Searching for the best lower bound from a fixed number of operators: 5 electrons in 5 orbitals of the radical anion of propene with its C2–H7 bond stretched to 1.30 Å

C₃H₆⁻, the radical anion of propene (SMILES CC=C, with its heavy atoms numbered from the left), with its C2–H7 bond stretched from 1.10 to 1.30 Å. Bond lengths in Å: C2–C3 1.46; C1–H4 1.12; C1–H6 1.10. We keep 5 electrons in 5 localized ROHF/6-31G* orbitals of the doublet, and freeze the other 20. Filled in the mean field: 1 = σ(C1–H6), 2 = σ(C1–H4). Half filled: 3 = π*(C2–C3). Empty: 4 = σ*(C1–H4), 5 = σ*(C1–H6).

Let a_p and b_p remove an up and a down electron from orbital p, and E_pq = a_p†a_q + b_p†b_q. Then H = Σ h_pq E_pq + ½ Σ (pq|rs) (E_pq E_rs − δ_qr E_ps) is defined by these rounded integrals, with h_pq = h_qp and (pq|rs) = (qp|rs) = (rs|pq). Any others are set to zero. That can drop small repulsion integrals. With that and the rounding, this H is only a model of the active space. Energies are in millihartree.
h11 = −2134, h22 = −2105, h33 = −864, h44 = −1282, h55 = −1288, h12 = −142, h13 = 9, h14 = −53, h15 = −180, h23 = −19, h24 = −195, h25 = −54, h34 = 94, h35 = −36, h45 = −37
(11|11) = 683, (11|22) = 396, (11|33) = 225, (11|44) = 415, (11|55) = 628, (22|22) = 670, (22|33) = 225, (22|44) = 612, (22|55) = 411, (33|33) = 397, (33|44) = 236, (33|55) = 227, (44|44) = 610, (44|55) = 432, (55|55) = 628
(12|12) = 16, (14|14) = 20, (15|15) = 155, (23|23) = 8, (24|24) = 150, (25|25) = 19, (34|34) = 14, (35|35) = 2, (45|45) = 23
(11|12) = 20, (11|13) = −13, (11|14) = 8, (11|15) = −7, (11|23) = 3, (11|24) = 94, (11|25) = 29, (11|34) = −11, (11|35) = 12, (11|45) = 11, (22|12) = 21, (22|13) = 2, (22|14) = 28, (22|15) = 90, (22|23) = 32, (22|25) = 8, (22|34) = −46, (22|35) = 10, (22|45) = 12, (33|12) = −3, (33|13) = 3, (33|14) = −5, (33|15) = 22, (33|23) = −19, (33|24) = 19, (33|25) = −3, (33|34) = 31, (33|35) = −9, (33|45) = −9, (44|12) = 14, (44|14) = 20, (44|15) = 101, (44|23) = 26, (44|24) = 10, (44|25) = 5, (44|34) = −42, (44|35) = 8, (44|45) = 4, (55|12) = 13, (55|13) = −10, (55|14) = 4, (55|15) = −2, (55|24) = 104, (55|25) = 20, (55|34) = −13, (55|35) = 14, (55|45) = 4
(12|14) = 15, (12|15) = 8, (12|23) = 3, (12|24) = 8, (12|25) = 15, (12|45) = 15, (13|15) = 5, (13|25) = −2, (14|15) = 5, (14|23) = 4, (14|24) = −2, (14|25) = 14, (14|34) = −2, (14|45) = 18, (15|24) = 42, (15|25) = −4, (15|34) = −5, (15|35) = −4, (15|45) = −5, (23|24) = −20, (23|25) = 3, (23|34) = −7, (23|45) = 4, (24|25) = 5, (24|34) = 15, (24|35) = 3, (24|45) = −4, (25|45) = 18, (34|35) = −3

E₀ is the lowest energy of this finite-basis H for 5 electrons with total spin 1/2. ⟨H⟩ is linear in the moments γ_pq = ⟨E_pq⟩ and Γ(pq|rs) = ⟨E_pq E_rs⟩ − δ_qr γ_ps, the spin-free one- and two-electron reduced density matrices (RDMs). As H is real, we can take the state to be real, with γ_pq = γ_qp and Γ(pq|rs) = Γ(rs|pq) = Γ(qp|sr). Minimizing ⟨H⟩ over all values of the moments that meet a chosen set of necessary conditions is a semidefinite program, and gives a lower bound (the variational 2-RDM method, or bootstrap).

Our operators are the excitations E_pq, the triplet excitations M_pq = √6 b_p†a_q, the singlet pairs S_pq = b_q a_p + b_p a_q, the triplet pairs T_pq = √6 a_q a_p, the hole pairs S† and T†, and c_p = √2 a_p and c†. The square roots only clear fractions. Averaging a state over all directions of its spin leaves γ and Γ unchanged, so we always do so, for trial states too. Then γ and Γ determine the averages of our operators' products. Normal ordering gives
⟨E_pq†E_rs⟩ = δ_pr γ_qs + Γ(qp|rs)
⟨M_pq†M_rs⟩ = 3δ_pr γ_qs − Γ(qp|rs) − 2Γ(qs|rp)
⟨S_pq†S_rs⟩ = Γ(pr|qs) + Γ(ps|qr)
⟨T_pq†T_rs⟩ = Γ(pr|qs) − Γ(ps|qr)
For holes, add 2δ_pq w_rs + 2δ_rs w_pq − δ_ps w_rq − δ_rq w_ps to each Γ(pq|rs), where w = δ − γ.

The N-representability conditions that we impose are:
- Sum rules, two for the number of electrons and one for the total spin: Σ γ_pp = 5, Σ_r Γ(pq|rr) = 4γ_pq and Σ Γ(pq|qp) = −4.
- Box bounds: 0 ≤ γ_pp ≤ 2, 0 ≤ Γ(pp|qq) ≤ 4, and any other γ is within ±1 and Γ within ±2.
- ⟨A†A⟩ ≥ 0 for each single operator A above.
- The square O†O has ⟨O†O⟩ ≥ 0 for every real combination O of the operators in a chosen basis, so that their moment matrix ⟨A†B⟩ is positive semidefinite. It has a block for each type of operator, and the constant 1 counts as type E. Complete blocks give the P (S, T), Q (S†, T†) and G (E, M) conditions.

This H is small enough to diagonalize, so we do that first. To make a trial state, we take the main kets of the exact lowest state, and optimize and round their amplitudes. This trial state, which we don't normalize, gives an upper bound. In its kets, pq creates the singlet pair a_p†b_q† + a_q†b_p†, pp creates a_p†b_p†, and a lone p creates a_p†.
ψ = 500|11 22 3⟩ − 45|11 44 3⟩ − 45|22 55 3⟩ − 8|11 33 4⟩ + 6|11 44 2⟩ + 6|12 45 3⟩ − 5|15 24 3⟩ − 4|11 34 2⟩ − 4|11 55 3⟩ − 4|12 55 3⟩ − 4|22 44 3⟩ + 4|44 55 3⟩ − 3|12 44 3⟩ + 2|14 33 2⟩
Its energy is U ≈ −5575.993, and its correlation energy, counted from its first ket, is 31. The orbitals hold 1.98, 1.98, 1.00, 0.02 and 0.02 electrons. By the gap we mean U minus the lower bound, and by a gain or loss a rise or fall of the lower bound. We also solve with complete blocks beforehand, and use that bound and E₀ to judge our progress and decide when to stop.

We start with the operators that come nearest to annihilating ψ, those whose ⟨A†A⟩ in ψ is under 0.3 times its average over all states with this number and spin:
Block E: all but the constant, E11, E22, E31, E32, E33, E41, E42, E43, E51, E52 and E53
Block M: all but M31, M32, M33, M41, M42, M43, M51, M52 and M53
Block S: all but S11, S12, S13, S22 and S23
Block S†: all but S34†, S35†, S44†, S45† and S55†
Block T: all but T12, T13 and T23
Block T†: all but T34†, T35† and T45†
Block c: c4, c5
Block c†: c1†, c2†
The bound is then −6813.

We may add 11 operators, and want the smallest gap. We first choose them greedily. At each step we look for single operators or small groups that would rule out the current minimizer, and shortlist them, mainly by cheap estimates that use ψ. We try each candidate by solving again, and keep the one that raises the bound most per operator. Those that we show or work through are picked afterwards: the winner, and a sample that favours large gains and violations. Choices are made before rounding, and ties or very near ties are broken arbitrarily. Gains, losses and computed bounds follow from the rounded gaps, so a very small gain or loss shows as zero. Moments, matrix entries, weights and other diagnostics are each rounded from unrounded values, so they can disagree in the last digits, or show as zero when small. Numbers are computed in floating point unless they are called proved. Proved bounds are rounded outwards, and the windows between them come from the printed numbers, as do percentages. By the minimizer we mean the optimal moments, taken near their analytic centre if they aren't unique.

The dual solution is a certificate: it writes ⟨H⟩ as the bound plus nonnegative terms, such as weighted squares. A term's slack is its value in ψ, so the slacks add up to the gap and show where the bound, or ψ, falls short. In a tight certificate, an operator's square can therefore have a large weight only if the operator nearly annihilates ψ. A certificate's split into squares isn't unique, so squares that we quote in different places can come from different splits.

Step 1. The gap is 1237. We try 42 candidates, and show 8.
Terms with most slack, taking at most one from each block: 155(2 + Γ(15|15)) has 282; 150(2 + Γ(24|24)) has 273.
(a) The minimizer has Γ(14|24) = 2 (0.01 in ψ; coefficient −4 in ⟨H⟩, counting every term with this moment) and Γ(15|24) = −2 (−0.06 in ψ; coefficient 84 in ⟨H⟩). For A = E14, B = E15 and C = E42,
⟨A†A⟩ = γ44 + Γ(14|41) = 0
⟨A†B⟩ = γ45 + Γ(14|51) = 0, ⟨B†B⟩ = γ55 + Γ(15|51) = 0
⟨A†C⟩ = Γ(14|24) = 2, ⟨B†C⟩ = Γ(15|24) = −2, ⟨C†C⟩ = γ22 + Γ(24|42) = 2
So O = A − B − C has ⟨O†O⟩ = −6.0, against 1.9 in ψ.
Adding E42 would constrain Γ(24|24), Γ(15|24), Γ(23|24), Γ(24|34) and 4 more, whose box-bound terms have slack 273 + 163 + 79 + 60 + 43 = 618. It gains 625.
(b) The minimizer has Γ(14|24) = 2 (0.01 in ψ; coefficient −4 in ⟨H⟩) and Γ(14|25) = −2 (0.00 in ψ; coefficient 28 in ⟨H⟩). For A = M14, B = M15 and C = M42,
⟨A†A⟩ = 3γ44 − 2Γ(11|44) − Γ(14|41) = 0
⟨A†B⟩ = 3γ45 − 2Γ(11|45) − Γ(14|51) = 0, ⟨B†B⟩ = 3γ55 − 2Γ(11|55) − Γ(15|51) = 0
⟨A†C⟩ = −3Γ(14|24) = −6, ⟨B†C⟩ = −2Γ(14|25) − Γ(15|24) = 6, ⟨C†C⟩ = 3γ22 − 2Γ(22|44) − Γ(24|42) = 6
So O = A − B + C has ⟨O†O⟩ = −18, against 5.8 in ψ.
Adding M42 would constrain Γ(24|24), Γ(15|24), Γ(23|24), Γ(24|34) and 8 more, whose box-bound terms have slack 273 + 163 + 79 + 60 + 120 = 695. It gains 549.
Gains from other candidates: E32, E41 and E43 → 354; M32 → 108; M51 → 456; S22 → 438; S44† → 407; S55† → 363.
We keep E42, which moves an electron from σ(C1–H4) to σ*(C1–H4). The new certificate has E42 in the square of E24 + 0.56 E15 − 0.27 E23 + 0.23 E42 + …, with weight 324, and its cross terms with E42 supply all of the coefficient 150 of Γ(24|24) in ⟨H⟩.

Step 2. The gap is 612. We try 36 candidates, and show 9.
Slack in each block or other part of the certificate, leaving out any that rounds to zero: box bounds 580, E 18, M 8, S 2, S† 3, T† 1.
Terms with most slack: 155(2 + Γ(15|15)) has 282.
(a) The minimizer has Γ(14|15) = −2 (0.00 in ψ; coefficient 10 in ⟨H⟩), Γ(15|25) = 2 (0.02 in ψ; coefficient −8 in ⟨H⟩), γ11 = 1.99, γ44 = 0.03, γ55 = 0.01, Γ(14|41) = −0.03, Γ(14|52) = 0.00, Γ(15|51) = 0.00 and Γ(25|52) = −0.01. For O = E14 − E25 + E51,
⟨O†O⟩ = [γ44 + Γ(14|41)] + [γ55 + Γ(25|52)] + [γ11 + Γ(15|51)] − 2Γ(14|52) + 2Γ(14|15) − 2Γ(15|25) = 0.00 + 0.00 + 1.99 + 0.00 − 4.00 − 4.00 = −6.01, against 2.0 in ψ.
Adding E51 would constrain Γ(15|15), Γ(13|15), Γ(14|15), Γ(15|34) and 2 more, whose box-bound terms have slack 282 + 20 + 20 + 20 + 32 = 374. It gains 370.
(b) The minimizer has Γ(14|15) = −2 (0.00 in ψ; coefficient 10 in ⟨H⟩) and Γ(15|25) = 2 (0.02 in ψ; coefficient −8 in ⟨H⟩). For A = M14, B = M25 and C = M51,
⟨A†A⟩ = 3γ44 − 2Γ(11|44) − Γ(14|41) = 0.00
⟨A†B⟩ = −2Γ(12|54) − Γ(14|52) = 0.00, ⟨B†B⟩ = 3γ55 − 2Γ(22|55) − Γ(25|52) = 0.01
⟨A†C⟩ = −3Γ(14|15) = 6, ⟨B†C⟩ = −3Γ(15|25) = −6, ⟨C†C⟩ = 3γ11 − 2Γ(11|55) − Γ(15|51) = 5.96
So O = A − B − C has ⟨O†O⟩ = −18, against 5.9 in ψ.
Adding M51 would constrain Γ(15|15), Γ(14|25), Γ(13|15), Γ(14|15) and 4 more, whose box-bound terms have slack 282 + 56 + 20 + 20 + 60 = 438. It gains 401.
(c) The minimizer has Γ(15|15) = −2 (−0.18 in ψ; coefficient 155 in ⟨H⟩), Γ(11|11) = 1.98 and Γ(55|55) = 0.00. For O = S11† + 0.6 S55†,
⟨O†O⟩ = [4 − 4γ11 + 2Γ(11|11)] + 0.36[4 − 4γ55 + 2Γ(55|55)] + 2.4Γ(15|15) = 0.00 + 1.43 − 4.80 = −3.37, against 1.0 in ψ.
Adding S55† would constrain Γ(15|15), Γ(25|25), Γ(15|35) and Γ(15|25), whose box-bound terms have slack 282 + 38 + 16 + 16 = 352. It gains 346.
Gains from other candidates: M33 → 26; M41 → 143; M42 → 77; S11 → 355; S45† → 76; T12 → 53.
We keep M51, which moves an electron from σ(C1–H6) to σ*(C1–H6) and flips its spin. To see why M15 and M51 go together, note that M15|22 55 3⟩ = −M51|11 22 3⟩. These kets have amplitudes −45 and 500 in ψ, so they cancel in M15 − 0.09 M51. Its square averages to 0.0013 in ψ, against 0.049 for M15 alone. The new certificate has M51 in the square of M15 + 0.27 M24 − 0.21 M51 − 0.09 M12 + …, with weight 125, and its cross terms with M51 supply all of the coefficient 155 of Γ(15|15) in ⟨H⟩.

Step 3. The gap is 211.0. We try 35 candidates, and show 14.
Slack by part: box bounds 165, E 23, M 16, S 3, S† 4.
Terms with most slack: 20(2 + Γ(14|14)) has 40; 19(2 + Γ(25|25)) has 38.
(a) The minimizer has Γ(14|14) = −2 (−0.02 in ψ; coefficient 20 in ⟨H⟩), γ11 = 1.94, γ44 = 0.06, Γ(11|44) = 0.11 and Γ(14|41) = −0.06. For O = M14 − 0.6 M41,
⟨O†O⟩ = [3γ44 − 2Γ(11|44) − Γ(14|41)] + 0.36[3γ11 − 2Γ(11|44) − Γ(14|41)] + 3.6Γ(14|14) = 0.02 + 2.04 − 7.20 = −5.14, against 2.1 in ψ.
Adding M41 would constrain Γ(14|14), Γ(15|34), Γ(14|23) and Γ(14|34), whose box-bound terms have slack 40 + 20 + 16 + 8 = 84. It gains 83.4.
(b) The minimizer has Γ(14|23) = −2 (−0.01 in ψ; coefficient 8 in ⟨H⟩). For A = S12† and B = S34†,
⟨A†A⟩ = 2 − γ11 − γ22 + Γ(11|22) + Γ(12|21) = 0.09
⟨A†B⟩ = Γ(13|24) + Γ(14|23) = −2.06, ⟨B†B⟩ = 2 − γ33 − γ44 + Γ(33|44) + Γ(34|43) = 1.00
So O = A + 0.8B has ⟨O†O⟩ = −2.6, against 0.63 in ψ.
Adding S34† would constrain Γ(23|34) and Γ(14|23), whose box-bound terms have slack 28 + 16 = 44. It gains 44.0.
(c) The minimizer has Γ(23|34) = 2 (0.01 in ψ; coefficient −14 in ⟨H⟩), Γ(22|33) = 1.93, Γ(23|32) = −0.94, Γ(24|33) = −0.01, Γ(33|44) = 0.06 and Γ(34|43) = 0.00. For O = T34 − 0.5 T23,
⟨O†O⟩ = [Γ(33|44) − Γ(34|43)] + 0.25[Γ(22|33) − Γ(23|32)] − [Γ(23|34) − Γ(24|33)] = 0.06 + 0.72 − 2.01 = −1.23, against 0.77 in ψ.
Adding T23 would constrain Γ(23|34), whose box-bound term has slack 28. It gains 20.2.
Gains from other candidates: E31 → 4.1; E32 → 57.1; E41 → 75.1; E43 → 54.0; M42 → 26.7; M52 → 58.0; S11 → 44.7; S22 → 57.2; S45† → 16.3; T13 → 16.9; T35† → 3.8.
We keep M41, which moves an electron from σ(C1–H6) to σ*(C1–H4) and flips its spin.

In tables, O combines the new operators, and perhaps some already in the basis, so that its square has a negative average at the minimizer.

Step 4. The gap is 127.6. We try 34 candidates, and show 10.
Slack by part: box bounds 82, E 20, M 19, S 2, S† 4, T† 1.
Terms with most slack: 19(2 + Γ(25|25)) has 38; 14(2 − Γ(23|34)) has 28.
The off-diagonal moments that lower the minimizer's energy most, relative to ψ, are Γ(25|25) = −2 (−0.02 in ψ; coefficient 19 in ⟨H⟩), Γ(24|24) = −0.37 (−0.18 in ψ; coefficient 150 in ⟨H⟩), Γ(23|34) = 2 (0.01 in ψ; coefficient −14 in ⟨H⟩) and Γ(15|15) = −0.33 (−0.18 in ψ; coefficient 155 in ⟨H⟩).
The minimizer has Γ(23|34) = 2 (0.01 in ψ; coefficient −14 in ⟨H⟩). For A = T23† and B = T34†,
⟨A†A⟩ = 6 − 3γ22 − 3γ33 + Γ(22|33) − Γ(23|32) = 0.06
⟨A†B⟩ = 3γ24 + Γ(23|34) − Γ(24|33) = 1.92, ⟨B†B⟩ = 6 − 3γ33 − 3γ44 + Γ(33|44) − Γ(34|43) = 2.86
So O = A − 0.5B has ⟨O†O⟩ = −1.1, against 0.75 in ψ.
Adding T34† would constrain Γ(23|34), whose box-bound term has slack 28. It gains 19.3.
Other candidates:
add | O | ⟨O†O⟩ | in ψ | gain
E32 | E32 + 0.8 E15 + 0.8 E25 | −5.4 | 1.0 | 43.3
E52 | E25 + 0.6 E52 | −1.7 | 0.69 | 50.6
M32 | M25 − 0.8 M32 | −7.7 | 1.9 | 37.4
M33 | M24 + 0.7 M33 | −4.0 | 1.5 | 24.7
M43 | M23 + 0.5 M43 | −1.1 | 0.75 | 18.7
M52 | M25 − 0.6 M52 | −5.1 | 2.1 | 54.8
S22 | S55 + 0.6 S22 | −3.4 | 1.4 | 55.6
S34† | S23† − 0.8 S34† | −2.5 | 0.63 | 29.1
S44† | S22† + 0.2 S44† | −0.14 | 0.049 | 8.5
We keep S22, which takes a singlet pair from σ(C1–H4). Note that S44|11 44 3⟩ = S22|11 22 3⟩. These kets have amplitudes −45 and 500 in ψ, so they cancel in S44 + 0.09 S22. Its square averages to 0.0011 in ψ, against 0.033 for S44 alone. The new certificate has S22 in the square of S44 + 0.39 S55 − 0.28 S34 + 0.17 S22 + …, with weight 70, and its cross terms with S22 supply all of the coefficient 19 of Γ(25|25) in ⟨H⟩.

Steps 5 to 11, showing only what we keep:
step | gap | add | O | ⟨O†O⟩ | in ψ | gain
5 | 72.0 | E32 | E15 + 0.8 E32 | −2.5 | 0.65 | 30.8
6 | 41.2 | E51 | E34 − 0.8 E15 − 0.4 E51 | −0.27 | 0.22 | 10.4
7 | 30.8 | S44† | S22† + 0.7 S23† + 0.2 S44† | −0.18 | 0.050 | 8.0
8 | 22.78 | S55† | S11† + 0.1 S55† | −0.071 | 0.0007 | 4.44
9 | 18.34 | M42 | M15 + M24 − 0.2 M42 − 0.2 M51 | −0.21 | 0.12 | 4.06
10 | 14.28 | E43 | E44 − 0.5 E43 | −0.35 | 0.29 | 2.92
11 | 11.36 | S11 | S55 + 0.1 S11 | −0.057 | 0.0012 | 2.38

With 11 operators added, the bound is −5584.97 and the gap is 8.98.

Later choices can make earlier ones redundant, so we next try swaps. We take out each of the added operators in turn, try up to 20 likely others in its place, and list the best of them. For up to seven rounds we make the best swap, unless it gains very little. After the first round, a table may show only the best swap and a random sample of the others.

Swap 1. The gap is 8.98.
Slack by part: E 3.7, M 2.7, S 0.8, S† 1.2, T 0.4, T† 0.2.
Terms with most slack: the square of E15 − 0.77 E24 − 0.39 E34 + 0.32 E23 + … with weight 62 has 1.4; the square of M25 + 0.81 M14 − 0.7 M21 − 0.63 M12 + … with weight 23 has 1.1.
Off the diagonal, the energy is lowered most by γ23 = 0.19 (0.00 in ψ; coefficient −38 in ⟨H⟩), Γ(23|33) = 0.19 (0.00 in ψ; coefficient −38 in ⟨H⟩), Γ(15|15) = −0.22 (−0.18 in ψ; coefficient 155 in ⟨H⟩) and γ15 = 0.016 (0.000 in ψ; coefficient −360 in ⟨H⟩).
take out | gap without it | put in | gap then
E32 | 11.45 | S34† | 9.17
E42 | 21.42 | S23 | 18.90
E43 | 11.85 | S34† | 9.61
E51 | 18.79 | M52 | 17.62
M41 | 9.09 | S23 | 8.17
M42 | 12.75 | S45† | 10.57
M51 | 20.87 | S12 | 11.25
S11 | 11.36 | S23 | 10.59
S22 | 11.58 | M52 | 10.83
S44† | 12.58 | S23 | 11.39
S55† | 12.51 | E53 | 11.42
Without M41, the minimizer has Γ(23|33) = 0.18 (0.00 in ψ; coefficient −38 in ⟨H⟩), Γ(22|33) = 1.97, Γ(23|32) = −0.98 and Γ(33|33) = 0.002. For O = S33 − 0.3 S23,
⟨O†O⟩ = 2Γ(33|33) + 0.09[Γ(22|33) + Γ(23|32)] − 1.2Γ(23|33) = 0.004 + 0.089 − 0.216 = −0.123, against 0.090 in ψ.
We swap M41 for S23.

Swap 2. The gap is 8.17.
take out | gap without it | put in | gap then
E32 | 9.52 | S34† | 8.49
E42 | 20.03 | M52 | 18.30
E43 | 9.90 | S34† | 8.85
E51 | 19.27 | M52 | 18.11
M42 | 12.63 | S45† | 10.15
M51 | 20.72 | S12 | 10.51
S11 | 10.82 | M32 | 10.09
S22 | 11.08 | M32 | 10.29
S23 | 9.09 | E53 | 8.38
S44† | 11.50 | M32 | 11.05
S55† | 11.54 | M33 | 11.08
These swaps would gain very little, if anything, so we stop.

A greedy search favours the blocks that it has already opened. So for each block that lacks more than 5 operators at the start, we also try filling it first, and using the others only once it stops gaining. In both stages we undo any last steps that gain little per operator. These are the operators picked, with the gap after each:
Block E first: E42 → 612; E51 → 242.4; E41 → 129.1; E52 → 71.3; E43 → 44.0; E32 → 39.6; E31 → 38.6; E11 and E22 → 31.3; E53 → 30.7; the constant → 30.1.
Block M first: M42 → 688; M51 → 340; M41 → 158.6; M52 → 83.8; M33 → 56.1; M32 → 52.7; M53 → 48.8; M43 → 46.8; M31 → 45.0; E51 → 28.30; E42 → 21.19.
We also try a beam search, with a tighter shortlist. It extends each basis by only its most promising candidates, and keeps the best four such bases of each size, counting those with equal gaps as one. It picks these, with the gap after each: E42 → 612; E51 → 242.4; E41 → 129.1; S22 → 71.1; S23 → 40.3; M51 → 25.36; S55† → 20.92; S44† → 16.71; M42 → 13.36; S11 → 10.53; S34† → 9.18.

We can also work downwards, by completing blocks and then repeatedly dropping the new operators that the certificate needs least, until few enough are left:
blocks completed | new operators | gap with them all | left after pruning | gap
all | 43 | 1.785 | E11, E22, E32, E42, E43, E51, M33, M42, M51, S44†, S55† | 5.38
We also try completing block E, but even that doesn't beat the greedy choice, so we don't prune it.

The best choice that we kept is E11, E22, E32, E42, E43, E51, M33, M42, M51, S44† and S55†, with a gap of 5.38 against the greedy 8.98. It has 8 operators in common with the greedy choice.

Completing every block, which gives all of P, Q and G, would leave a gap of 1.785. Adding the T1 and T2 conditions as well, ⟨O†O + OO†⟩ ≥ 0 for every cubic O, would leave 0.279.

The sum-of-squares certificate for the conditions that we chose, rounded to rational numbers and verified in exact arithmetic, proves E₀ ≥ −5581.38. These are some of its main squares:
weight | operator | slack
367 | E15 + 0.19 E24 + 0.19 E44 + 0.16 E22 + … | 0.3
354 | E24 + 0.22 E55 − 0.2 E22 + 0.2 E11 + … | 0.4
80 | M24 + 0.3 M15 − 0.19 M22 − 0.18 M44 + … | 0.5
65 | S11† + 0.51 S22† − 0.18 S12† + 0.12 S55† + … | 0.3
64 | M15 + 0.15 M13 − 0.15 M11 − 0.14 M55 + … | 0.3
58 | E21 − 0.83 E12 + 0.72 E55 + 0.7 E11 + … | 0.8
The sum E22 + E44 counts the electrons in σ(C1–H4) and σ*(C1–H4) together, and that number fluctuates much less than its parts: its variance is 0.0011 in ψ, against 0.035 for E44 alone.
The sum E11 + E55 counts the electrons in σ(C1–H6) and σ*(C1–H6) together, and that number fluctuates much less than its parts: its variance is 0.00073 in ψ, against 0.034 for E55 alone.
Since M24 takes an electron from the nearly empty σ*(C1–H4), it nearly annihilates ψ, and its square averages to only 0.051 there.

With the trial state, we have proved −5581.38 ≤ E₀ ≤ −5575.99, a window of 5.39, or 17% of ψ's correlation energy. Our earlier diagonalization gave E₀ ≈ −5576.22, so the lower bound is off by 5.16 and the upper by 0.23.